Rydberg blockade on a 19-site patch of the honeycomb lattice, at detuning Δ = 0.5

19 atoms sit on a triangular grid of spacing 1 (dots are empty):
 1   .   2   3   .   4   5
   6   7   .   8   9   .
 .   .  10  11   .  12   .
   .  13   .  14  15   .
 .   .  16  17   .   .   .
   .   .   .  18   .   .
 .   .   .  19   .   .   .
A radius of 1.9 blockades 51 pairs. No such pair may be doubly excited. In units of half the Rabi frequency, H = −Σ σˣᵢ − Δk on the allowed configurations, where k counts excited atoms and Δ = 0.5. Bound the lowest energy E₀.

Bounds, including those on Hψ/ψ, ⟨k⟩ and the cliques' levels, are rounded outwards (lower ones down, upper ones up). Widths come from the printed bounds.

Keeping the blockade only inside the cliques {1,6,7}, {2,3}, {4,8,9,12}, {5}, {10,13,16}, {11,14,15,17}, {18,19} enlarges the space, which can only lower the energy. Each clique is then a superatom whose drive grows as √size, with lowest level −(0.5 + √(0.25 + 4×4))/2 > −2.266, −(0.5 + √(0.25 + 4×3))/2 = −2, −(0.5 + √(0.25 + 4×2))/2 > −1.687 and −(0.5 + √(0.25 + 4×1))/2 > −1.281, so E₀ ≥ −2×2.266 − 2×2 − 2×1.687 − 1.281 = −13.187.

Off-diagonal elements are ≤ 0, so E₀ ≥ min Hψ/ψ for any ψ > 0 (Barta). The N(k) configurations with k excitations leave at most F(k) atoms free to be excited. Take ψ = 0.7ᵏ. Then Hψ/ψ (last column) is lowest for an excited set that leaves the most free:
k | N | such a set | its free atoms | F | −k/0.7 − 0.5k − 0.7F ≥
0 | 1 | {} | {1…19} | 19 | −13.3
1 | 19 | {1} | {2,3,4,5,8…19} | 16 | −13.13
2 | 120 | {1,5} | {2,3,8,10…19} | 13 | −12.96
3 | 323 | {1,5,19} | {2,3,8,10…16} | 10 | −12.79
4 | 393 | {1,2,5,12} | {11,13,16,17,18,19} | 6 | −11.92
5 | 231 | {1,2,5,11,12} | {16,18,19} | 3 | −11.75
6 | 57 | {1,2,5,11,12,16} | {19} | 1 | −12.28
7 | 1 | {1,2,5,11,12,16,19} | {} | 0 | −13.5
So this ψ gives E₀ ≥ −13.50. From above, ψ = 0.7ᵏ weights the rows by N×0.49ᵏ ≈ 1, 9.31, 28.8, 38.0, 22.7, 6.53, 0.789, 0.00678. The unrounded weights give ⟨k⟩ ≥ 2.884, so E₀ ≤ −(0.5 + 2/0.7)⟨k⟩ ≤ −9.68.

Now let ψ be any function of k. Barta gives E₀ ≥ −12.37 if every ratio r(k) = ψ(k+1)/ψ(k) has F(k)r(k) ≤ 12.37 − 0.5k − k/r(k−1). Rounding each down:
  r(0) = 12.37/19 → 0.651
  r(1) = (12.37 − 0.5 − 1/0.651)/16 → 0.645
  r(2) = (12.37 − 1 − 2/0.645)/13 → 0.636
  r(3) = (12.37 − 1.5 − 3/0.636)/10 → 0.615
  r(4) = (12.37 − 2 − 4/0.615)/6 → 0.644
  r(5) = (12.37 − 2.5 − 5/0.644)/3 → 0.702
  r(6) = (12.37 − 3 − 6/0.702)/1 → 0.822
and finally 12.37 − 3.5 − 7/0.822 ≈ 0.35 ≥ 0. This is a tridiagonal eigenproblem with squared off-diagonals (k+1)F(k) = 19, 32, 39, 40, 30, 18, 7. Rayleigh's upper bound replaces F(k) by its mean (k+1)N(k+1)/N(k), giving 19, 2²×120/19 ≈ 25.3, 3²×323/120 ≈ 24.2, 4²×393/323 ≈ 19.5, 5²×231/393 ≈ 14.7, 6²×57/231 ≈ 8.88, 7²×1/57 ≈ 0.860.

Or each excited atom brings its own factor:
atoms | neighbours | factor | true occupation ≈
1, 5, 19 | 1: {6,7} | 0.91 | 0.42
4, 6, 18 | 4: {5,8,9,12} | 0.58 | 0.12
2, 12, 16 | 2: {3,6,7,8,10} | 0.76 | 0.17
3, 13, 15 | 3: {2,7,8,9,11} | 0.72 | 0.26
7, 9, 17 | 7: {1,2,3,6,10,11,13} | 0.42 | 0.02
8, 10, 14 | 8: {2,3,4,9,10,11,12,14} | 0.5 | 0.05
11 | 11: {3,7,8,9,10,13,14,15,17} | 0.64 | 0.06
Of the 1145 configurations, none is worse than the first of these three:
  {3,4,6,13,15,18} excited, none free: −3 − 3/0.72 − 3/0.58 ≥ −12.340
  {1,3,4,10,15,18} excited, none free: −3 − 1/0.91 − 2/0.72 − 2/0.58 − 1/0.5 ≥ −12.325
  none excited, all free: −3×0.91 − 3×0.76 − 3×0.72 − 3×0.58 − 3×0.42 − 3×0.5 − 0.64 ≥ −12.310
So E₀ ≥ −12.340, against −13.50 with one factor.

Barta's and Rayleigh's bounds, each optimized separately, with parameters counted after symmetry and widths relative to the 6.7962 that driving provably gains below −3.5:
  ψ(k), from the two tridiagonal eigenvalues (7 parameters): [−12.3665, −9.7585], 38%
  a factor per excited atom (7 parameters): [−12.3073, −10.2373], 30%
  × a function of k (13 parameters): [−11.2208, −10.2474], 14%
  × a factor per free atom (19 parameters, 0.1 s): [−10.5473, −10.2911], 3.8%
  × pair factors at distance 2 in the blockade graph (39 parameters, 0.2 s): [−10.4245, −10.2934], 1.9%
  eigenvector (all 1145 configurations): [−10.2963, −10.2962]

Elsewhere ψ(k) gives [−4.09, −3.68] at Δ = −4, [−10.78, −8.47] at Δ = 0, [−18.49, −15.70] at Δ = 2 and [−140.36, −140.04] at Δ = 20. For large Δ the ends approach −7Δ − 7/Δ and −7Δ − 0.860/Δ.